Two-electron density-matrix bounds for H₂SiAl, (7e, 8o)

The model geometry is planar C2v, with these bond lengths in Å: Al–Si 2.52; each Si–H 1.51. Angle: H1–Si–H2 106°. H is the Coulomb Hamiltonian of 7 electrons in the 8 natural orbitals of a ²B₁ CASSCF/cc-pVDZ solution, with 11 inner orbitals (7 a₁, 2 b₁, 2 b₂) kept full. This finite model is defined by its integrals in double precision, and its lower bounds say nothing about the continuum.

Orbitals (C2v labels; main atomic weights):
1 (a₁): σ(Si–H); H 1s 49%, Si 3p 29%
2 (b₂): σ(Si–H); H 1s 57%, Si 3p 42%
3 (a₁): on Al; Al 3s 78%, Al 3p 19%
4 (b₁): π(Al–Si); Si 3p 85%, Al 3p 14%
5 (b₂): Al 3p
6 (b₁): Al 3pπ
7 (a₁): σ*(Si–H); H 1s 46%, Si 3s 30%
8 (b₂): σ*(Si–H); Si 3p 55%, H 1s 41%

The determinant Φ with occupations |22210000⟩ and unpaired spins up lies at −531.9456 hartree. E is H's lowest doublet eigenvalue, in millihartree (mEh) from there, and −E will be called the correlation energy. How closely does each positivity condition bound E, and what does it forbid?

Energy bounds are rounded outwards (lower ones down, upper ones up). The gaps and percentages that follow come from the printed numbers, and are rounded down where marked ≥.

⟨H⟩ is linear in the one- and two-electron density matrices (the moments), so its minimum under conditions that every state obeys is a lower bound, here certified in interval arithmetic. The minimizing moments are called the optimum. With annihilators a, occupations n = a†a and their total N, ⟨B†B⟩ ≥ 0 for any linear combination B of monomials aa (D), a†a† (Q) or a†a (G). For aaa (T1) or a†aa (T2), the three-electron terms cancel in ⟨B†B + BB†⟩ ≥ 0. With S_z = S = 1/2, the sum rules are ⟨X(N↑ − 4)⟩ = ⟨X(N↓ − 3)⟩ = ⟨XS₊⟩ = 0 for X = 1 or a†a. They fix 6 ↑↑, 12 ↑↓ and 3 ↓↓ electron pairs, and 6, 20 and 10 hole pairs. The 840 distinct moments fill blocks of these sizes.
operators | A₁ | A₂ | B₁ | B₂
D, Q, ΔS_z = 0 | 22 | 12 | 12 | 18
D, Q, ΔS_z = ±1 | 7 | 6 | 6 | 9
G, ΔS_z = 0 | 44 | 24 | 24 | 36
G, ΔS_z = ±1 | 22 | 12 | 12 | 18
T1, ΔS_z = ±1/2 | 60 | 54 | 50 | 60
T1, ΔS_z = ±3/2 | 13 | 18 | 12 | 13
T2, ΔS_z = ±1/2 | 204 | 162 | 166 | 204
T2, ΔS_z = ±3/2 | 60 | 54 | 50 | 60

H couples Φ by V = 82 mEh to a function with occupations |22012000⟩ that lies Δ = 385 above it, so those two alone reach about Δ/2 − √(V² + Δ²/4) = −17. Full CI (580 ²B₁ functions) gives a state Ψ with the leading weights |22210000⟩ 0.915, |22012000⟩ 0.033, |22010200⟩ 0.024, |11210011⟩ 0.0089, |20210020⟩ 0.0040, |20210002⟩ 0.0032 and occupations 1.980, 1.973, 1.877, 1.002, 0.067, 0.053, 0.027, 0.020. Ψ proves E ≤ −59.8110 and is numerically exact, so a lower bound's gap to that is its own slack. Among cheaper upper bounds, CISD (74 functions) gives −57.0, CISDT (244 functions) gives −57.2 and CISDTQ (454 functions) gives −59.783, with excitations counted by orbital occupations.

In the ladder, Pauli caps each spin orbital at one electron. An eigenvalue is the least value of a condition's mean square over B with coefficients of norm 1, and the last column has those below −10⁻⁵ of the next two conditions, at each optimum.
conditions | E ≥ | gap | gap over −E | seconds | eigenvalues
D | −1763 | 1703.189 | 2848% | 0.5 | Q −2.3, G −8.0
D+Pauli | −1454 | 1394.189 | 2331% | 0.6 | Q −1.0, G −4.1
DQ | −209.4 | 149.589 | 250% | 0.5 | G −1.2, T1 −0.46
DG | −62.92 | 3.109 | 5.2% | 0.8 | Q −0.020, T1 −0.020
DQG | −62.28 | 2.469 | 4.1% | 0.7 | T1 −0.0074, T2 −0.013
DQG+T1 | −60.356 | 0.545 | 0.91% | 1.3 | T2 −0.0035
DQG+T2 | −59.8284 | 0.0174 | 0.029% | 9.5 | –
DQG+T1+T2 | −59.8284 | 0.0174 | 0.029% | 9.5 | –

D alone lets orbital 2 [σ(Si–H)] hold 3.09 electrons, and Pauli closes 18% of the D gap.

The D+Pauli optimum violates Q, for example on orbitals 3 [on Al] and 5 [Al 3p]. For B = a†₃↑a†₅↑, B†B = (1−n₃↑)(1−n₅↑) = 1 − n₃↑ − n₅↑ + n₃↑n₅↑ has the mean 0.028 in Ψ, but −0.983 in that optimum. In all, Q closes 89% of the D+Pauli gap. Imposing this inequality alone gives E ≥ −1399, or 4.4% of the gain from Q. All of Q on these 2 orbitals gives E ≥ −1278, or 14% of that gain.

The DQ optimum violates G, for example on orbitals 1 [σ(Si–H)] and 3 [on Al]. For B = a†₁↓a₃↑, B†B = (1−n₁↓)n₃↑ = n₃↑ − n₁↓n₃↑ has the mean 0.010 in Ψ, but −0.250 in that optimum. In all, G closes 98% of the DQ gap. Imposing this inequality alone gives E ≥ −209.1, or 0.2% of the gain from G. All of G on these 2 orbitals gives E ≥ −208.9, or 0.3% of that gain.

The DG optimum violates Q, for example on orbitals 1 [σ(Si–H)], 4 [π(Al–Si)], 6 [Al 3pπ] and 7 [σ*(Si–H)]. Take B₁ = a†₇↑a†₇↓, B₂ = a†₄↓a†₆↑ and B₃ = a†₁↑a†₁↓.
rounded mean of | Ψ | DG
B₁†B₁ = (1−n₇↑)(1−n₇↓) = 1 − n₇↑ − n₇↓ + n₇↑n₇↓ | 0.981 | 0.983
B₂†B₂ = (1−n₄↓)(1−n₆↑) = 1 − n₄↓ − n₆↑ + n₄↓n₆↑ | 0.971 | 0.965
B₃†B₃ = (1−n₁↑)(1−n₁↓) = 1 − n₁↑ − n₁↓ + n₁↑n₁↓ | 0.004 | 0.004
B₁†B₂ = a₇↓a₇↑a†₄↓a†₆↑ = a†₄↓a†₆↑a₇↓a₇↑ | 0.000 | 0.003
B₁†B₃ = a₇↓a₇↑a†₁↑a†₁↓ = a†₁↑a†₁↓a₇↓a₇↑ | −0.057 | −0.071
B₂†B₃ = a₆↑a₄↓a†₁↑a†₁↓ = a†₁↑a†₁↓a₆↑a₄↓ | −0.005 | −0.053
For B = B₁ + B₂ + 12B₃, the last column gives ⟨B†B⟩ = 0.983 + 0.965 + 144×0.004 + 2×0.003 − 24×0.071 − 24×0.053 = −0.446, against 1.040 in Ψ. In all, Q closes 21% of the DG gap. Imposing this 3×3 block alone gives E ≥ −62.85, or 11% of the gain from Q. All of Q on these 4 orbitals gives E ≥ −62.73, or 30% of that gain.

The DQG optimum violates T1, for example on orbitals 3 [on Al], 5 [Al 3p] and 6 [Al 3pπ]. Take B₁ = a₆↑a₅↓a₅↑ and B₂ = a₆↑a₃↓a₃↑ (braces are anticommutators).
rounded mean of | Ψ | DQG
{B₁†, B₁} = n₅↑n₅↓n₆↑ + (1−n₅↑)(1−n₅↓)(1−n₆↑) = 1 − n₅↑ − n₅↓ − n₆↑ + n₅↑n₅↓ + n₅↑n₆↑ + n₅↓n₆↑ | 0.938 | 0.935
{B₂†, B₂} = n₃↑n₃↓n₆↑ + (1−n₃↑)(1−n₃↓)(1−n₆↑) | 0.034 | 0.030
{B₁†, B₂} = [n₆↑ + (1−n₆↑)]a†₅↑a†₅↓a₃↓a₃↑ = a†₅↑a†₅↓a₃↓a₃↑ | −0.177 | −0.177
In the last column the cross term's size exceeds the Cauchy–Schwarz limit √(0.935×0.030) = 0.167. For B = B₁ + 5B₂, ⟨B†B + BB†⟩ = 0.935 + 25×0.030 − 10×0.177 = −0.085, against 0.018 in Ψ. In all, T1 closes 78% of the DQG gap. Imposing this 2×2 block alone gives E ≥ −62.15, or 6.8% of the gain from T1. All of T1 on these 3 orbitals gives E ≥ −62.14, or 7.3% of that gain.

The DQG optimum violates T2, for example on orbitals 3 [on Al], 5 [Al 3p] and 7 [σ*(Si–H)]. Take B₁ = a†₃↓a₇↑a₅↓ and B₂ = a†₅↑a₇↑a₃↑.
rounded mean of | Ψ | DQG
{B₁†, B₁} = (1−n₃↓)n₅↓n₇↑ + n₃↓(1−n₅↓)(1−n₇↑) = n₃↓ − n₃↓n₅↓ − n₃↓n₇↑ + n₅↓n₇↑ | 0.9257 | 0.9350
{B₂†, B₂} = n₃↑(1−n₅↑)n₇↑ + (1−n₃↑)n₅↑(1−n₇↑) | 0.0461 | 0.0304
{B₁†, B₂} = [n₇↑ + (1−n₇↑)]a†₅↑a†₅↓a₃↓a₃↑ = a†₅↑a†₅↓a₃↓a₃↑ | −0.1769 | −0.1766
In the last column the cross term's size exceeds the Cauchy–Schwarz limit √(0.9350×0.0304) = 0.1686. For B = B₁ + 5B₂, ⟨B†B + BB†⟩ = 0.9350 + 25×0.0304 − 10×0.1766 = −0.0710, against 0.3092 in Ψ. In all, T2 closes 99.3% of the DQG gap. Imposing this 2×2 block alone gains next to nothing. All of T2 on these 3 orbitals gives E ≥ −62.26, or 0.8% of the gain from T2.

The DQG+T1 optimum violates T2, for example on orbitals 2 [σ(Si–H)], 4 [π(Al–Si)] and 6 [Al 3pπ]. Take B₁ = a†₄↓a₆↑a₂↑ and B₂ = a†₆↓a₆↑a₂↑.
rounded mean of | Ψ | DQG+T1
{B₁†, B₁} = n₂↑(1−n₄↓)n₆↑ + (1−n₂↑)n₄↓(1−n₆↑) = n₄↓ − n₂↑n₄↓ + n₂↑n₆↑ − n₄↓n₆↑ | 0.0250 | 0.0219
{B₂†, B₂} = n₂↑n₆↑(1−n₆↓) + (1−n₂↑)(1−n₆↑)n₆↓ | 0.0028 | 0.0015
{B₁†, B₂} = −[n₂↑n₆↑ − (1−n₂↑)(1−n₆↑)]a†₆↓a₄↓ = (1 − n₂↑ − n₆↑)a†₆↓a₄↓ | −0.0080 | −0.0077
In the last column the cross term's size exceeds the Cauchy–Schwarz limit √(0.0219×0.0015) = 0.0057. For B = B₁ + 3B₂, ⟨B†B + BB†⟩ = 0.0219 + 9×0.0015 − 6×0.0077 = −0.0108, against 0.0022 in Ψ. In all, T2 closes 97% of the DQG+T1 gap. Imposing this 2×2 block alone gains next to nothing. All of T2 on these 3 orbitals gives E ≥ −60.354, or 0.4% of the gain from T2.

The optima's moments, here and above, are uncertified. In this selection, n with no arrow counts both spins, and S is an orbital's spin.
rounded mean of | Ψ | DQG+T1+T2 | DQG+T1 | DQG | DQ
n₁ | 1.980 | 1.980 | 1.979 | 1.976 | 1.587
n₂ | 1.973 | 1.973 | 1.972 | 1.973 | 1.426
n₃ | 1.877 | 1.877 | 1.876 | 1.873 | 1.041
n₄ | 1.002 | 1.002 | 1.003 | 1.000 | 0.808
n₅ | 0.067 | 0.067 | 0.068 | 0.071 | 0.817
n₆ | 0.053 | 0.053 | 0.054 | 0.057 | 0.705
n₇ | 0.027 | 0.027 | 0.027 | 0.028 | 0.398
n₈ | 0.020 | 0.020 | 0.020 | 0.022 | 0.218
a†₅↑a†₅↓a₃↓a₃↑ | −0.177 | −0.177 | −0.176 | −0.177 | −0.006
a†₆↑a†₆↓a₃↓a₃↑ | −0.153 | −0.153 | −0.153 | −0.153 | −0.032
a†₇↑a†₇↓a₂↓a₂↑ | −0.065 | −0.065 | −0.065 | −0.068 | −0.044
S₁·S₂ | −0.007 | −0.007 | −0.007 | −0.005 | 0.032
S₇·S₈ | −0.007 | −0.007 | −0.007 | −0.005 | 0.011

So −59.8284 ≤ E ≤ −59.8110. CISD provably holds at least 57.0/62.28 ≥ 91.5% of the correlation energy by DQG, and 57.0/59.8284 ≥ 95.2% by DQG+T1+T2.